O(3) quantum rotors on the hyperkagome lattice

Each site of the infinite hyperkagome lattice (corner-sharing triangles in three dimensions) has a unit vector n with 3 components, whose squared angular momentum L² has levels l(l + 1). A site has 4 neighbours.
H = ½ Σ L_i² − (2/3) Σ_⟨ij⟩ n_i·n_j.
Bound the ground-state energy per site, e.

Bounds are rounded outwards (lower ones down, upper ones up). Gaps come from the printed bounds.

Write the coupling as −(4/3)n·γn, where the matrix γ has 1/4 on bonds. Then −1 ≤ γ ≤ 1, and dropping L² gives e ≥ −4/3. Next give each bond the share |γ_ij| of its ends' kinetic energy. Its ground state is rotation invariant, and there it is |γ_ij| times the pendulum L² − (8/3) cos θ, with cos θ = n_i·n_j, which is tridiagonal on the zonal harmonics C_l, since cos θ C_l = ((l + 1)C_(l+1) + l C_(l−1))/(2l + 1). Its off-diagonal entries are negative, so putting any positive numbers in place of the C_l bounds it by the least ratio of a row's value to its C_l. Successive ratios C_l/C_(l−1) = 0.339, 0.158, 0.0893, 0.0611, 1, 1, … give at least −0.9044. The shares add up to ½ per site, so e ≥ −0.453.

Completing a square gives L_i² ≥ div F_i − F_i² for any tangent field F_i. For a matrix B = b(γ), let F_i be the part of (Bn)_i tangent to the sphere, and s = n_i·(Bn)_i. Then L_i² ≥ 2(B_ii − s) + s² − (Bn)_i², and s² − 2s ≥ −1. What is left of H is a quadratic form in unit vectors, which its extreme eigenvalue bounds, so
e ≥ tr b − 1/2 − ½ max(b² + (8/3)γ),
with the trace taken per site and the maximum over −1 ≤ γ ≤ 1. Closed walks give tr γ² = 4/4² = 1/4, tr γ³ = 4/4³ = 1/16, tr γ⁴ = 28/4⁴, tr γ⁵ = 60/4⁵ and tr γ⁶ = 260/4⁶, while tr γ = 0.
b = 1.513 − 0.881γ has tr b = 1.513 and b² + (8/3)γ = 2.289169 + (1141/1500000)γ + 0.776161γ² ≤ 3.0661, so e ≥ −0.521.
b = 1.656 − 0.912γ − 0.391γ² has tr b = 1.55825 and b² + (8/3)γ = 2.742336 − (16588/46875)γ − 0.463248γ² + 0.713184γ³ + 0.152881γ⁴ ≤ 2.7914, so e ≥ −0.338.
b = 1.659 − 0.826γ − 0.346γ² − 0.189γ³ has tr b ≈ 1.56069 and b² + (8/3)γ = 2.752281 − (55501/750000)γ − 0.465752γ² − 0.05551γ³ + 0.431944γ⁴ + 0.130788γ⁵ + 0.035721γ⁶ ≤ 2.7555, so e ≥ −0.318.
The spherical model's b = √(8/3 − (8/3)γ) has tr b ≥ 1.55838 by Gauss quadrature, so e ≥ −0.275, which is the spin-wave energy less 1/2, but for rounding and the error of that quadrature.

From above, independent rotors with |ψ|² = exp(κ cos θ) have ⟨cos θ⟩ = m(κ) = coth κ − 1/κ and energy ¼κm − (4/3)m². At κ = 2.3, m = 0.5855 and e ≤ −0.120. The bound from a Jastrow state, |ψ|² = exp(−0.77 × potential energy), is only −0.112. Let |ψ|² be the distribution of the directions of Gaussian vectors, each component with covariance R = (8/3 + 0.081 − (8/3)γ)^(−1/2), plus 0.017 in every entry. Their correlation ρ ≥ 0.229 across bonds gives ⟨n_i·n_j⟩ = (8/(3π))ρ ₂F₁(½, ½; 5/2; ρ²) ≥ 0.195. The kinetic energy is ⅛ of the Fisher information under rotations, which forgetting the lengths can't raise. So it is at most ¾(R_ii (R⁻¹)_ii − 1) ≤ 0.137, and e ≤ 0.137 − 4/3 × 0.195 ≤ −0.123.

The table collects the lower bounds, by the degree of b. Gaps to −0.123 are relative to the best trial state's |e|, 0.123.
method | e ≥ | gap | seconds
single bonds | −0.453 | 268% | –
degree 1 | −0.521 | 324% | 0.004
degree 2 | −0.338 | 175% | 0.007
degree 3 | −0.318 | 159% | 0.008
degree 5 | −0.289 | 135% | 0.03
degree 8 | −0.278 | 126% | 0.08
square root | −0.275 | 124% | 0.09
So −0.275 ≤ e ≤ −0.123. Second-order perturbation theory gives −(2 × 4/9)/6 ≈ −0.148, which isn't excluded. Spin waves give −4/3 + 1.558 ≈ 0.22, above a trial state.

With the coupling scaled, and the better lower bound's gap relative to the size of the upper bound:
factor | e ≥ (bonds) | e ≥ (square root) | e ≤ | state | gap
1/8 | −0.00920 | −0.00362 | −0.00229 | Jastrow | 58%
1/4 | −0.0364 | −0.0150 | −0.0090 | Jastrow | 67%
1/2 | −0.1355 | −0.0634 | −0.0335 | Jastrow | 89%
2 | −1.299 | −0.963 | −0.752 | product | 28%
4 | −3.286 | −2.717 | −2.453 | product | 11%
16 | −16.98 | −15.60 | −15.17 | product | 2.8%